The two lowest P° levels of four bosons on a centre of charge 6, by Lehmann's method

Four identical spinless bosons of unit mass and charge −1 move around a fixed charge Z = 6. In the continuum and in atomic units, H = Σᵢ(pᵢ²/2 − 6/rᵢ) + Σᵢ<ⱼ 1/rᵢⱼ. The sector P° has L = 1 and odd parity, with multiplets at E₁ ≤ E₂ ≤ …. Enclose E₁ and E₂.

Bounds and ranges are rounded outwards (lower ends down, upper ends up), with c and η rounded up. Gaps and the last table's ranges come from the printed numbers.

For a large nuclear charge Z, first-order perturbation theory gives:
order as Z → ∞ | configuration | energy | at Z = 6
1 | 1s³2p | −(13/8)Z² + 2.6546Z | −42.57
2 | 1s³3p | −(14/9)Z² + 2.2151Z | −42.71
3 | 1s³4p | −(49/32)Z² + 2.0651Z | −42.73
At Z = 6 these estimates are out of order, so the labels needn't carry over.

Lehmann's method needs a proved count of the P° levels below some ρ. Bazley's inequality 1/r₁₂ ≥ P(P r₁₂ P)⁻¹P gives solvable Hamiltonians below H, where P projects on pairs from a set of hydrogenic and compact Slater-type orbitals. All omitted orbitals of each l are lowered to the first of them (marked ≥) and feel no repulsion, so the lowest state that uses one is infinitely degenerate, and caps every bound.
orbitals | states | cap (core + omitted orbitals) | E₁ ≥ | E₂ ≥ | E₃ ≥
no repulsion | – | – | −58.5 | −56 | −55.125
1s, 2p–4p | 21 | S + ≥5p at −46.441 | −46.910 | −46.441 | −46.441
1s, 2p–6p + 14 compact | 10623 | S + ≥7p at −44.075 | −44.837 | −44.207 | −44.075
1s, 2p–7p + 14 compact | 13184 | S + ≥8p at −43.989 | −44.837 | −44.207 | −43.989
1s, 2p–7p + 25 compact | 73776 | S + ≥8p at −43.939 | −44.771 | −44.153 | −43.939

From above, 500 Gaussians exp(−Σ aᵢⱼ rᵢ·rⱼ) times one component of a vector u, with u linear in the rᵢ, projected on P°, give E₁ ≤ −44.651696 and E₂ ≤ −44.04380. E₁ and E₂ are at least 0.49 apart; E₂ and E₃ are at least 0.10 apart. So exactly two levels lie below ρ = −43.939.

If (H − x)(H − ρ)/(H + c) is negative on a j-dimensional trial space, with H + c > 0, at least j levels lie between x and ρ. For normalized Ritz vectors ψᵢ with values Uᵢ, the inverse is needed only on Rᵢ = (H − Uᵢ)ψᵢ, and only from above (Goerisch). Split H into kinetic and potential energy, T + V. In this sector H ≥ −44.771, so a dilation gives 0.88T + V ≥ −44.771/0.88. Hence H + c ≥ 0.12(T + 4) for c = 51.36 ≥ 0.12 × 4 + 44.771/0.88. Heat kernels then give a matrix η ≥ ⟨Rᵢ,(T + 4)⁻¹Rⱼ⟩. As (ρ + c)/0.12 ≤ 61.9, level i loses about 61.9ηᵢᵢ/(ρ − Uᵢ) while that is well below the spacings. Otherwise a higher vector's loss can drag down the levels beneath it. The proved bounds solve the whole 2×2 problem, in ball arithmetic.
15 Gaussians (3.2 s):
  U₁ = −44.563, ‖R₁‖² = 300, η₁₁ = 0.0678, proved E₁ ≥ −50.83
  U₂ = −43.9791, ‖R₂‖² = 298, η₂₂ = 0.0608, proved E₂ ≥ −47.92
50 Gaussians (14 s):
  U₁ = −44.646, ‖R₁‖² = 94.5, η₁₁ = 0.00533, proved E₁ ≥ −46.23
  U₂ = −44.0379, ‖R₂‖² = 92.9, η₂₂ = 0.00492, proved E₂ ≥ −45.06
180 Gaussians (110 s):
  U₁ = −44.6515, ‖R₁‖² = 25.1, loss ≈ 61.9 × 2.12×10⁻⁴/0.713 = 0.018, proved E₁ ≥ −44.6703
  U₂ = −44.043, ‖R₂‖² = 27.2, loss ≈ 61.9 × 2.29×10⁻⁴/0.104 = 0.14, proved E₂ ≥ −44.177
500 Gaussians (910 s):
  U₁ = −44.651696, ‖R₁‖² = 7.52, loss ≈ 61.9 × 1.13×10⁻⁵/0.713 = 9.8×10⁻⁴, proved E₁ ≥ −44.652675
  U₂ = −44.04380, ‖R₂‖² = 6.82, loss ≈ 61.9 × 1.14×10⁻⁵/0.105 = 0.0067, proved E₂ ≥ −44.05052

Lower bounds with 500 Gaussians, and gaps relative to binding energies of about 1.10 and 0.492:
method | E₁ | E₂
comparison Hamiltonian | −44.771 (11%) | −44.153 (22%)
Lehmann without the weight 1/(H + c) | −109.3 (5900%) | −55.1 (2200%)
one vector, ρ = the next comparison level | −44.65305 (0.12%) | −44.05052 (1.4%)
one vector, ρ = the bound just proved for the level above | −44.65284 (0.10%) | −44.05052 (1.4%)
both vectors together | −44.652675 (0.089%) | −44.05052 (1.4%)
For E₁, moving ρ from −44.153 to −43.939 by including the higher vector narrows the gap by a factor of 1.4.

The P° continuum starts at the lowest S level of three bosons, which a separate calculation puts in [−43.55163, −43.55161]. The best enclosures follow, with each binding energy also written as 4.5/ν². The last two columns are the trial states', and uncertified.
i | Eᵢ | Eᵢ − E₁ | binding | ν | ⟨Σrᵢ⟩ | repulsion
1 | [−44.652675, −44.651696] | 0 | [1.10006, 1.10107] | [2.02161, 2.02255] | 2.58 | 11.84
2 | [−44.05052, −44.04380] | [0.6011, 0.6089] | [0.4921, 0.4990] | [3.003, 3.024] | 5.10 | 10.63